Casimir bounds for V₇ as a pair of butterflies sharing a wing tip

Sites 1, 3, 6 are V³⁺ (s = 1); sites 2, 4, 5, 7 are V⁴⁺ (s = 1/2). H = Σ J Sᵢ·Sⱼ over 10 bonds (model values, cm⁻¹):
J = 40 on 1–4, 2–3, 2–4, 4–5, 4–6, 5–6, 5–7, 6–7
J = 30 on 1–3
J = 20 on 1–2
Bound E₀, the lowest of its 432 energies, by splitting H into solvable pieces.

Bounds are rounded outwards (lower ones down, upper ones up). Gaps, the slack and its shares come from the printed numbers.

If H is a sum of pieces, E₀ is at least the sum of their lowest eigenvalues. S(A) sums the spins on the sites A, so S(A)² = Σ s(s+1) + 2Σ Sᵢ·Sⱼ. Two such spins of sizes a and b, coupled to c (written a ⊗ b → c), have S(A)·S(B) = [c(c+1) − a(a+1) − b(b+1)]/2.

Minimizing each bond, E₀ ≥ −20×(1/2)×(1 + 1) − 30×1×(1 + 1) − 5×40×(1/2)×(1 + 1) − 3×40×(1/2)×(1/2 + 1) = −370. That would need S₄·S(1,2,5,6) = −2×1 − 2×0.75 = −3.5, below its minimum −2.

A star is a site with some of its neighbours. A linear program shares the couplings among stars:
  10 S₄·S(1,2,5,6) ≥ −10×(1/2)×(3 + 1) = −20
  20 S₁·S(2,3,4) ≥ −20×1×(2 + 1) = −60
  10 S₄·S(1,5,6) ≥ −10×(1/2)×(5/2 + 1) = −17.5
  20 S₅·S(4,6,7) ≥ −20×(1/2)×(2 + 1) = −30
  20 S₆·S(4,5,7) ≥ −20×1×(3/2 + 1) = −50
  30 S₂·S(3,4) ≥ −30×(1/2)×(3/2 + 1) = −37.5
  10 S₃·S(1,2) ≥ −10×1×(3/2 + 1) = −25
  20 S₇·S(5,6) ≥ −20×(1/2)×(3/2 + 1) = −25
Pairs in several pieces get their full J: 20 + 10 = 30 on 1–3; 20 + 2×10 = 40 on 1–4, 4–5, 4–6; 30 + 10 = 40 on 2–3, 2–4; 2×20 = 40 on 5–6, 5–7, 6–7. So E₀ ≥ −20 − 60 − 17.5 − 30 − 50 − 37.5 − 25 − 25 = −265. No weights do better: ⟨Sᵢ·Sⱼ⟩ = −0.5 on 1–2, 4–6; −1.5 on 1–3; −1 on 1–4, 2–3, 5–6, 6–7; −0.25 on 2–4, 4–5, 5–7 obeys all such inequalities at this energy. But it makes S(1,2,3)² = 4.75 + 2×(−0.5 − 1.5 − 1) = −1.25, below its minimum 0.75.

Adding triangles:
  40 S₄·S(1,2,5,6) ≥ −40×(1/2)×(3 + 1) = −80
  10 S(1,2,3)² ≥ 10×(1/2)×(3/2) = 7.5
  10 S₃·S(1,2) ≥ −10×1×(3/2 + 1) = −25
  20 S(5,6,7)² ≥ 0
  10 S₂·S₃ ≥ −10×(1/2)×(1 + 1) = −10
Pairs in several pieces get their full J: 20 + 10 = 30 on 1–3; 20 + 2×10 = 40 on 2–3. Subtract the squares' s(s+1) terms, 50×0.75 + 40×2 = 117.5. So E₀ ≥ −80 + 7.5 − 25 − 10 − 117.5 = −225. Bicliques such as S(1,2)·S(3,4) gain nothing.

S(A)², S(B)² and S(A)·S(B) commute, so mixed pieces are solvable too, bonded or not:
  20 S(4,5,6,7)² ≥ 20×(1/2)×(3/2) = 15
  15 S(1,2,3)² ≥ 15×(1/2)×(3/2) = 11.25
  40 S₄·S(1,2) − 5 S(1,2)² is least at 1/2 ⊗ 3/2 → 1: 40×(−1.25) − 5×3.75 = −68.75
  10 S₂·S₃ ≥ −10×(1/2)×(1 + 1) = −10
  −40 S₄·S₇ ≥ −40×(1/2)×(1/2) = −10
Pairs in several pieces get their full J: 30 − 10 = 20 on 1–2; 30 + 10 = 40 on 2–3; 40 − 40 = 0 on 4–7. Subtract the squares' s(s+1) terms, 70×0.75 + 45×2 = 142.5. So E₀ ≥ 15 + 11.25 − 68.75 − 10 − 10 − 142.5 = −205.

Any state's mean energy bounds E₀ from above. A collinear state with 3, 4, 7 down frustrates 1–2, 5–6 and gives −30 − 4×20 − 3×10 + 10 + 20 = −110. In a coupled state Sᵢ acts as gᵢS(A) (projection theorem), with g = 1 at first. Joining A to B adds the energy K times the product S(A)·S(B), where K = Σ J gᵢgⱼ over the bonds between them:
  Align S(1,2) to 3/2: g = 1/3 for s = 1/2 and 2/3 for s = 1, inner bonds 20×0.5 = 10.
  Align S(3,4) to 3/2: g = 1/3 for s = 1/2 and 2/3 for s = 1.
  Align S(5,7) to 1: g = 1/2, inner bonds 40×0.25 = 10.
  S(1,2) with S(3,4), 3/2 ⊗ 3/2 → 0: product (0 − 3.75 − 3.75)/2 = −3.75, K = 30×(2/3)×(2/3) + 2×40×(1/3)×(2/3) + 40×(1/3)×(1/3) = 320/9, energy −400/3.
  S(5,7) with S₆, 1 ⊗ 1 → 0: product (0 − 2 − 2)/2 = −2, K = 2×40×(1/2) = 40, energy −80.
So E₀ ≤ 2×10 − 400/3 − 80 = −580/3, with S = 0.

method | certified E₀ | relative gap to −197.23
10 bonds | ≥ −370.00 | 88%
+ 29 stars | ≥ −265.00 | 34%
+ 4 triangles | ≥ −225.00 | 14%
+ 2 bicliques | ≥ −225.00 | 14%
5 pieces as above | ≥ −205.00 | 3.9%
SDP, ⟨O†O⟩ ≥ 0 for O linear in the spins (21 moments, <0.1 s) | ≥ −278.49 | 41%
SDP, O quadratic (174 moments, <0.1 s) | ≥ −197.35 | 0.061%
collinear | ≤ −110.00 | 44%
coupled | ≤ −193.33 | 2.0%
diagonalization (blocks ≤ 30, <0.1 s) | −197.24 to −197.23 | 0

Uncertified ⟨Sᵢ·Sⱼ⟩ in the ground state (coupled state in brackets): 0.495 (0.500) on 1–2, −1.608 (−1.667) on 1–3, −0.842 (−0.833) on 1–4, −0.883 (−0.833) on 2–3, −0.349 (−0.417) on 2–4, 0.065 (0.000) on 4–5, −0.260 (0.000) on 4–6, −1.000 (−1.000) on 5–6, 0.235 (0.250) on 5–7, −0.940 (−1.000) on 6–7. The last split's slack, −197.23 + 205 = 7.77, divides among its pieces by how far their means in that state (from unrounded correlations) exceed their minima:
piece | mean | minimum | share
−40 S₄·S₇ | −6.14 | −10 | 50%
40 S₄·S(1,2) − 5 S(1,2)² | −66.3 | −68.75 | 32%
10 S₂·S₃ | −8.83 | −10 | 15%
20 S(4,5,6,7)² | 15.17 | 15 | 2%
15 S(1,2,3)² | 11.37 | 11.25 | 2%
Rounding makes the shares total 101%.

Diagonalization finds S = 0 for the ground state. It puts other total spins, led by 1, above −177.09, so at least 20.14 cm⁻¹ higher.